A moment hierarchy for spins 3/2 on an 18-site fragment of the honeycomb lattice

All 18 sites have spin s = 3/2. H = Σ J Sᵢ·Sⱼ over 19 bonds:
J = 1 on 1–2, 1–3, 2–4, 3–7, 4–8, 5–6, 6–9, 7–8, 7–10, 9–10, 9–12, 10–13, 11–12, 13–14, 13–15, 14–16, 15–17, 16–18, 17–18
It has 6.9×10¹⁰ states and 16 site symmetries. Enclose its ground-state energy E₀.

Bounds are rounded outwards (lower ones down, upper ones up). Gaps and percentages come from the printed bounds.

Luttinger–Tisza. As a matrix, J + diag(μ) ⪰ 0 for μ = 2 on {1,2,3,4,6,8,12,14…18}, 1 on {5,11} and 3 on {7,9,10,13}. Then H + ½Σ μSᵢ² is a sum of squares, and E₀ ≥ −½Σ μ s(s+1) = −½(12×2×3.75 + 2×1×3.75 + 4×3×3.75) ≥ −71.250. With s² instead, unentangled states have ⟨H⟩ ≥ −42.750.

Or split H into solvable pieces and their symmetry images, and add up the minima. S(A) sums the spins on the sites A:
  S₇·S(3,8,10) ≥ −(3/2)×(9/2 + 1) = −8.25; likewise S₁₃·S(10,14,15)
  S₁·S(2,3) ≥ −(3/2)×(3 + 1) = −6; likewise S₄·S(2,8), S₁₆·S(14,18) and S₁₇·S(15,18)
  S₆·S(5,9) ≥ −(3/2)×(3 + 1) = −6; likewise S₁₂·S(9,11)
  S₉·S₁₀ ≥ −(3/2)×(3/2 + 1) = −3.75
So E₀ ≥ −2×8.25 − 4×6 − 2×6 − 3.75 = −56.25. Luttinger–Tisza's optimum would make S₇·S(3,8,10) ≈ −11.2, below its minimum.

Matrix-product states of spin 0 keeping 10, 30 and 100 multiplets (2 s) certify E₀ ≤ −52.719, −52.746 and −52.746. From below, minimize ⟨H⟩ over moments that obey ⟨O†O⟩ ≥ 0 for O in a growing span of operators, and two commutator conditions that any ground state meets. Quadratics are Sᵢ·Sⱼ, Sᵢ×Sⱼ and the symmetric traceless tensors SᵢᵃSⱼᵇ (also with i = j). Gaps are relative to the best trial energy, −52.746:
  the identity and the 18 spins, which is Luttinger–Tisza with the best μ (44 moments, <0.1 s): E₀ ≥ −71.250, gap 35%
  + quadratics on the 19 bonds (256 moments, 0.1 s): E₀ ≥ −53.745, gap 1.9%
  + quadratics on 43 pairs within distance 2 (659 moments, 0.4 s): E₀ ≥ −53.279, gap 1.0%
  + quadratics on all 153 pairs (1941 moments, 7 s): E₀ ≥ −53.077, gap 0.63%
  + ⟨[H, Sᵢ·Sⱼ×Sₖ]⟩ = 0 (1941 moments, 8 s): E₀ ≥ −53.039, gap 0.56%
  + ⟨[O†, [H, O]]⟩ ≥ 0 (1941 moments, 14 s): E₀ ≥ −52.970, gap 0.42%
  + Sᵢ(Sⱼ·Sₖ) and Sᵢ·Sⱼ×Sₖ on connected sites (3036 moments, 24 s): E₀ ≥ −52.802, gap 0.11%
So −2.9335 ≤ E₀/18 ≤ −2.9303. Entanglement gains at least −42.75 + 52.746 = 9.996, and the enclosure's width, 0.056, is 0.56% of that.

The quadratics gain 18.173 in reaching −53.077. That bound falls to −54.237 (6% of the gain lost) without Sᵢ·Sⱼ, falls to −62.300 (51% of the gain lost) without Sᵢ×Sⱼ and falls to −53.098 (under 1% of the gain lost) without the tensors.

Uncertified mean ⟨Sᵢ·Sⱼ⟩ in the last relaxation (trial state in brackets), for 29 of the 153 pairs:
  distance 1: −2.87 (−2.87) on 4 pairs like 1–2, −2.91 (−2.91) on 4 pairs like 1–3, −2.69 (−2.68) on 4 pairs like 3–7, −3.26 (−3.25) on 2 pairs like 5–6, −2.51 (−2.51) on 2 pairs like 6–9, −2.41 (−2.41) on 2 pairs like 7–10, −2.59 (−2.58) on 9–10
  distance 2: 2.02 (2.03) on 2 pairs like 1–4
  distance 3: −2.00 (−2.01) on 4 pairs like 1–8
  distance 4: 1.38 (1.40) on 4 pairs like 1–9
The pieces' gap of 6.6% arises as the trial state's unrounded correlations give S₇·S(3,8,10) ≈ −7.78 against −8.25, S₁·S(2,3) ≈ −5.77 against −6, S₆·S(5,9) ≈ −5.76 against −6 and S₉·S₁₀ ≈ −2.6 against −3.75.

With ⟨H⟩ at most the trial energy, quadratics and commutators certify that in any ground state ⟨Sᵢ·Sⱼ⟩, averaged over the 2 pairs like 7–10, is in [−2.57, −2.17], out of [−3.75, 2.25]. Likewise S(S+1) ≤ 3.6, so the total spin is at most 1. As no loop is frustrated, Lieb–Mattis does better, and gives exactly 0.